The ground-state spin of Mn₈Fe₅ as a 13-site fragment of the face-centred cubic lattice

Sites 1, 2, 3, 6, 8, 11, 12, 13 are Mn²⁺ (s = 5/2); sites 4, 5, 7, 9, 10 are Fe³⁺ (s = 5/2). H = Σ J Sᵢ·Sⱼ over 18 bonds (model values, cm⁻¹):
J = 50 on 4–9, 5–7, 5–10, 7–9
J = 20 on 1–4, 2–4, 3–4, 4–6, 5–8, 6–9, 8–10, 10–11, 10–12, 10–13
J = 4 on 1–3, 2–3, 11–12, 11–13
Without diagonalizing, which total spin from 1/2 to 65/2 has the least energy E(S)? M is the total Sᶻ.

Bounds, including those in the coupled state's steps, are rounded outwards (lower ones down, upper ones up). Differences and the percentage come from the printed bounds.

Lieb–Mattis fails on the loop 1–3–4–1, with its 3 antiferromagnetic bonds. A best collinear state turns 4, 7, 10 down and frustrates 1–3, 2–3, 5–8, 6–9, 11–12, 11–13, for an energy −2600 + 2×350 = −1900 and |M| = 35/2. Others tie with it at |M| = 15/2 and 25/2.

S(A) sums the spins on the sites A, and a ⊗ b → c gives the sizes of two spins and of their sum. In a coupled state Sᵢ acts as gᵢS(A) (projection theorem), with g = 1 at first. Joining A to B adds the energy K times the product S(A)·S(B), where K = Σ J gᵢgⱼ over the bonds between them:
  Align S(1,2,3) to 15/2: g = 1/3, inner bonds 2×4×6.25 = 50.
  Align S(4,8) to 5: g = 1/2.
  Align S(5,11,12,13) to 10: g = 1/4, inner bonds 2×4×6.25 = 50.
  S(5,11,12,13) with S₁₀, 10 ⊗ 5/2 → 15/2: product (63.75 − 110 − 8.75)/2 = −27.5, K = 50×(1/4) + 3×20×(1/4) = 27.5, energy −756.25; g scales by (110 − 27.5)/63.75 = 22/17 and −5/17.
  S(5,10,11,12,13) with S₉, 15/2 ⊗ 5/2 → 10: product (110 − 63.75 − 8.75)/2 = 18.75, K = 0, energy 0; g scales by (63.75 + 18.75)/110 = 3/4 and 1/4.
  S(5,9…13) with S₇, 10 ⊗ 5/2 → 15/2: product (63.75 − 110 − 8.75)/2 = −27.5, K = 50×(33/136) + 50×(1/4) = 1675/68, energy < −677.38; g scales by (110 − 27.5)/63.75 = 22/17 and −5/17.
  S(5,7,9…13) with S₆, 15/2 ⊗ 5/2 → 7: product (56 − 63.75 − 8.75)/2 = −8.25, K = 20×(11/34) = 110/17, energy −1815/34; g scales by (63.75 − 8.25)/56 = 111/112 and 1/112.
  S(1,2,3) with S(5,6,7,9…13), 15/2 ⊗ 7 → 29/2: product (224.75 − 63.75 − 56)/2 = 52.5, K = 0, energy 0; g scales by (63.75 + 52.5)/224.75 = 15/29 and 14/29.
  S(1,2,3,5,6,7,9…13) with S(4,8), 29/2 ⊗ 5 → 19/2: product (99.75 − 224.75 − 30)/2 = −77.5, K = 3×20×(5/29)×(1/2) + 20×(40293/268192)×(1/2) + 20×(1/232)×(1/2) + 50×(1221/7888)×(1/2) + 20×(−18315/134096)×(1/2) > 9.2219, energy < −714.69.
So min E ≤ 2×50 − 756.25 − 677.38 − 1815/34 − 714.69 < −2101.7, with S = 19/2. A matrix-product state certifies E(27/2) ≤ −2189.1. Any sector with a lower bound above that is out.

Split H − 170M into solvable pieces, whose minima add up to a lower bound. M′ is a piece's own M:
  25 S₄·S₉ is least at 5/2 ⊗ 5/2 → 0: 25×(−8.75) = −218.75; likewise S₅·S₁₀
  25 S₅·S₇ − 50M′ is least at 5/2 ⊗ 5/2 → 1: 25×(−7.75) − 50×1 = −243.75; likewise S₇·S₉
  4 S₃·S(1,2) − 50M′ is least at 5/2 ⊗ 5 → 15/2: 4×12.5 − 50×(15/2) = −325; likewise S₁₁·S(12,13)
  20 S₄·S(1,2,3) − 120M′ is least at 5/2 ⊗ 15/2 → 5: 20×(−21.25) − 120×5 = −1025; likewise S₁₀·S(11,12,13)
  5 S₅·S(7,10) is least at 5/2 ⊗ 5 → 5/2: 5×(−15) = −75; likewise S₉·S(4,7)
  20 S₇·S(5,9) − 70M′ is least at 5/2 ⊗ 5 → 5/2: 20×(−15) − 70×(5/2) = −475
  10 S(4,6,9)² − 50M′ is least at spin 3/2: 10×3.75 − 50×(3/2) = −37.5; likewise S(5,8,10)²
Bonds in several pieces get their full J: 25 + 20 + 5 = 50 on 4–9, 5–7 (and bonds equivalent by symmetry). The pieces' fields total 120 + 50 = 170 on 1, 2, 3, 4, 10, 11, 12, 13; 70 + 2×50 = 170 on 5, 7, 9; 50 on 6, 8. The field missing on single spins costs at most 2×120×(5/2) = 600. Subtract the squares' s(s+1) terms, 525. The sum is −2×218.75 − 2×243.75 − 2×325 − 2×1025 − 2×75 − 475 − 2×37.5 − 600 − 525 = −5450, so at M = S, E(S) ≥ −5450 + 170S. That reaches −2189.1 at S ≈ 19.18, and excludes S ≥ 39/2.

A moment bound minimizes ⟨H⟩ requiring only ⟨O†O⟩ ≥ 0 for spin polynomials O of a given degree (at degree 3, scalars and vectors on connected sites), and that S² acts as S(S+1) in the moments used. Optimality adds two facts about a sector's lowest state: ⟨[H, Sᵢ·Sⱼ×Sₖ]⟩ = 0, and ⟨[O, [H, O]]⟩ ≥ 0 for O = Σ c Sᵢ·Sⱼ. Certified bounds on E(S) (costs are for S = 23/2), with a dash where one wasn't run:
S | multiplets | degree 1 (31 moments, <0.1 s) ≥ | degree 2 (934, 1 s) ≥ | + optimality (934, 2 s) ≥ | + degree 3 (2517, 9 s) ≥ | trial ≤
1/2 | 2.1×10⁷ | −2622.2 | −2142.7 | – | – | –
3/2 | 4.0×10⁷ | −2638.4 | −2152.7 | – | – | –
5/2 | 5.6×10⁷ | −2652.8 | −2161.9 | – | – | –
7/2 | 6.9×10⁷ | −2666.2 | −2170.4 | – | – | –
9/2 | 7.7×10⁷ | −2678.6 | −2178.3 | – | – | –
11/2 | 8.1×10⁷ | −2689.9 | −2185.4 | – | – | –
13/2 | 8.0×10⁷ | −2700.1 | −2191.8 | −2188.9 | – | –
15/2 | 7.6×10⁷ | −2709.1 | −2196.9 | −2194.4 | – | −2179.2
17/2 | 6.9×10⁷ | −2716.8 | −2200.2 | −2198.1 | −2187.5 | –
19/2 | 6.1×10⁷ | −2722.8 | −2202.0 | −2200.1 | −2190.6 | −2187.0
21/2 | 5.1×10⁷ | −2727.2 | −2202.7 | −2201.1 | −2192.4 | −2188.6
23/2 | 4.2×10⁷ | −2729.6 | −2202.8 | −2201.3 | −2193.0 | −2188.9
25/2 | 3.3×10⁷ | −2730.1 | −2202.6 | −2201.3 | −2193.1 | −2188.0
27/2 | 2.5×10⁷ | −2730.1 | −2202.0 | −2200.8 | −2192.8 | −2189.1
29/2 | 1.8×10⁷ | −2730.1 | −2200.7 | −2199.2 | −2191.3 | −2188.3
31/2 | 1.3×10⁷ | −2730.1 | −2196.0 | −2194.0 | – | −2183.5
33/2 | 8,559,057 | −2729.2 | −2183.6 | – | – | –
35/2 | 5,571,072 | −2723.4 | −2158.4 | – | – | –
37/2 | 3,480,918 | −2710.3 | −2029.7 | – | – | –
The spins not listed are already excluded.

Degree 1 removes none; degree 2 removes S = 1/2 to 11/2, 33/2, 35/2 and 37/2; optimality removes S = 13/2; degree 3 removes S = 17/2. E(27/2) is enclosed to 3.7 cm⁻¹ (0.17% of 2189.1). The bounds don't decide among S = 15/2 and 19/2 to 31/2. The trial energy for S = 23/2 is 0.2 cm⁻¹ above that for 27/2, and E(23/2) is enclosed to 4.1.